A correlation in the Ising antiferromagnet on the Cairo pentagonal lattice

The infinite Cairo pentagonal lattice has sites A to F in each cell (x,y). The bonds are A–B, A–C, A–E(0,−1), B–C(1,0), B–D, B–F(0,−1), C–E, D–E, D–F, E–F(−1,0) and their translates, where a bare letter means cell 0. Each site has a spin + or −, and δᵢⱼ is 1 for equal spins and 0 otherwise. The Boltzmann weight has a factor (3/5)^δᵢⱼ for each bond. Up to a shift of the energy's zero, that is H = −ΣJσᵢσⱼ with βJ = −0.255. Bound ⟨δᵢⱼ⟩ on sites C and E, averaged over the lattice's symmetries, in any periodic Gibbs state.

Bounds are rounded outwards (lower ones down, upper ones up), and the gaps between them come from the printed numbers.

Averaging over lattice symmetries and reversing all spins keeps a state Gibbs. In a Gibbs state any finite set of free sites has Boltzmann probabilities given its boundary (the Dobrushin–Lanford–Ruelle equations), but the boundary's distribution is unknown. So any quantity's average lies between its least and greatest conditional mean, and terms that average to zero by symmetry may be added to it first. The tables give these conditional means, with one boundary state for each distinct row of means, and in each ⟨X⟩ is the wanted average.

Let site 0 = A be free, with the boundary 1 = B, 2 = C, 3 = E(0,−1). Take X = (δ₀₁ + δ₀₃)/2.
boundary | odds +:− | X
+++ | 27:125 | 27/152
++− | 3:5 | 1/2
+−+ | 3:5 | 3/8
X is least at +++, so ⟨X⟩ ≥ 27/152. X is greatest at ++−, so ⟨X⟩ ≤ 1/2.

Let sites 0 = A and 1 = B be free, with the boundary 2 = C, 3 = E(0,−1), 4 = C(1,0), 5 = D, 6 = F(0,−1). Take X = δ₀₁, Y = (δ₀₃ + δ₁₄ + δ₁₅ + δ₁₆)/4, V = δ₁₂ and W = δ₃₆. By symmetry ⟨X⟩ = ⟨Y⟩ and ⟨V⟩ = ⟨W⟩.
boundary | odds ++:+−:−+:−− | X | Y | V | W | X − (20/47)(X − Y) + (4/33)(V − W) | X − (1/2)(X − Y)
+++++ | 243:1875:1125:3125 | 421/796 | 0.2443 | 171/796 | 1 | 0.313 | 0.387
++++− | 27:75:125:125 | 19/44 | 303/704 | 19/44 | 0 | 0.484 | 607/1408
+++−+ | 27:75:125:125 | 19/44 | 303/704 | 19/44 | 1 | 0.362 | 607/1408
+++−− | 27:27:125:45 | 9/28 | 25/64 | 19/28 | 0 | 0.433 | 0.356
++−−+ | 27:27:125:45 | 9/28 | 25/64 | 19/28 | 1 | 0.312 | 0.356
++−−− | 675:243:3125:405 | 135/556 | 0.16086 | 475/556 | 0 | 0.31149 | 0.202
+−+++ | 81:625:135:375 | 3/8 | 0.238 | 27/152 | 0 | 0.338 | 0.307
+−++− | 9:25:15:15 | 3/8 | 59/128 | 3/8 | 1 | 0.336 | 0.418
+−+−+ | 9:25:15:15 | 3/8 | 59/128 | 3/8 | 0 | 0.457 | 0.418
+−+−− | 15:15:25:9 | 3/8 | 61/128 | 5/8 | 1 | 0.373 | 0.426
+−−−+ | 15:15:25:9 | 3/8 | 61/128 | 5/8 | 0 | 0.494 | 0.426
+−−−− | 375:135:625:81 | 3/8 | 0.278 | 125/152 | 1 | 0.312 | 0.327
X − (20/47)(X − Y) + (4/33)(V − W) is least at ++−−−, so ⟨X⟩ ≥ 0.3114. X − (1/2)(X − Y) is greatest at ++++− and +++−+, so ⟨X⟩ ≤ 607/1408.

Let sites 0 = A, 1 = B and 2 = C(1,0) be free, with the boundary 3 = C, 4 = E(0,−1), 5 = D, 6 = F(0,−1), 7 = A(1,0), 8 = E(1,0). Take X = (δ₀₁ + δ₁₂)/2, Y = (δ₀₆ + δ₂₅)/2, V = (δ₃₅ + δ₆₇)/2 and W = (δ₀₄ + δ₁₅ + δ₁₆ + δ₂₈)/4. By symmetry ⟨Y⟩ = ⟨V⟩ and ⟨X⟩ = ⟨W⟩.
boundary | X | Y | V | W | X + (2/21)(Y − V) − (1/24)(X − W) | X + (1/36)(Y − V) − (5/23)(X − W)
++++++ | 107/232 | 0.303 | 1 | 0.334 | 0.390 | 0.414
+++++− | 313/728 | 313/728 | 1 | 39/112 | 0.372 | 0.396
++++−+ | 313/728 | 313/728 | 1/2 | 0.372 | 0.421 | 0.415
++++−− | 61/152 | 353/646 | 1/2 | 0.271 | 0.400 | 0.374
+++−++ | 0.3494 | 1/2 | 1/2 | 0.3767 | 0.351 | 0.355
+++−+− | 3/8 | 83/136 | 1/2 | 121/272 | 0.388 | 0.393
+++−−+ | 3/8 | 83/136 | 1 | 7/16 | 0.340 | 0.378
+++−−− | 61/152 | 55/76 | 1 | 59/152 | 0.374 | 0.391
++−++− | 3/8 | 53/136 | 1/2 | 121/272 | 0.367 | 0.387
++−+−+ | 3/8 | 53/136 | 0 | 7/16 | 0.415 | 0.399
++−+−− | 61/152 | 21/76 | 0 | 59/152 | 0.427 | 0.406
++−−++ | 27/104 | 695/884 | 0 | 27/136 | 0.3319 | 0.268
++−−+− | 159/488 | 329/488 | 0 | 301/976 | 0.389 | 0.341
++−−−+ | 159/488 | 329/488 | 1/2 | 267/976 | 0.340 | 0.319
+−+++− | 3/8 | 19/34 | 1 | 6/17 | 0.332 | 0.358
+−++−+ | 3/8 | 19/34 | 1/2 | 13/34 | 0.381 | 0.378
+−+−+− | 3/8 | 1/2 | 1/2 | 1/2 | 0.380 | 0.402
+−+−−+ | 3/8 | 1/2 | 1 | 1/2 | 0.333 | 0.388
+−−+−+ | 3/8 | 1/2 | 0 | 1/2 | 0.428 | 689/1656
+−−−+− | 3/8 | 19/34 | 0 | 7/17 | 0.430 | 0.399
X + (2/21)(Y − V) − (1/24)(X − W) is least at ++−−++, so ⟨X⟩ ≥ 0.3319. X + (1/36)(Y − V) − (5/23)(X − W) is greatest at +−−+−+, so ⟨X⟩ ≤ 689/1656.

Using every such identity gives a linear program for the boundary states' probabilities. Each row below adds one set of free sites, which replaces any that it contains. Gaps are relative to |⟨δᵢⱼ⟩ − 1/2|, the distance from random states, which is 0.122 at the last row's midpoint.
region added | unknowns | ⟨δᵢⱼ⟩ ≥ | ⟨δᵢⱼ⟩ ≤ | gap | time
each single site | 7 | 0.177 | 0.500 | 265% | 0.01 s
A, C | 9 | 0.313 | 0.500 | 153% | 0.01 s
A, B | 21 | 0.348 | 0.418 | 57% | 0.02 s
A, B, C(1,0) | 25 | 0.352 | 0.411 | 48% | 0.02 s
A, B, D | 57 | 0.365 | 0.392 | 22% | 0.05 s
F(−1,−1), B(−1,0), A, C | 52 | 0.369 | 0.389 | 16% | 0.04 s
F(−1,−1), E(0,−1), B(−1,0), A, C | 56 | 0.371 | 0.387 | 13% | 0.03 s
D(0,−1), F(0,−1), A, B, A(1,0), C(1,0) | 100 | 0.3740 | 0.3830 | 7.4% | 0.1 s
A, C, D, E, F, A(0,1), B(0,1) | 128 | 0.3765 | 0.3805 | 3.3% | 0.2 s
D(0,−1), F(0,−1), C(1,−1), E(1,−1), A, B, A(1,0), C(1,0) | 200 | 0.3767 | 0.3803 | 3.0% | 0.7 s

In row 9, the range is [0.3184, 0.4446] from one region and its own symmetries alone, the same with identities between single sites and [0.3765, 0.3805] with those between pairs. The largest shifts, in total variation, that each neighbour alone can cause in a site's distribution sum to as much as 4×4/17 ≈ 0.941, so Dobrushin's criterion proves the Gibbs state unique. With the weight (3/5)^(δᵢⱼ) changed to w^(δᵢⱼ), row 9 gives [0.2543, 0.2781] at w = 1/4, [0.3022, 0.3168] at w = 2/5, [0.4286, 0.4293] at w = 3/4 and [0.4545, 0.4547] at w = 5/6.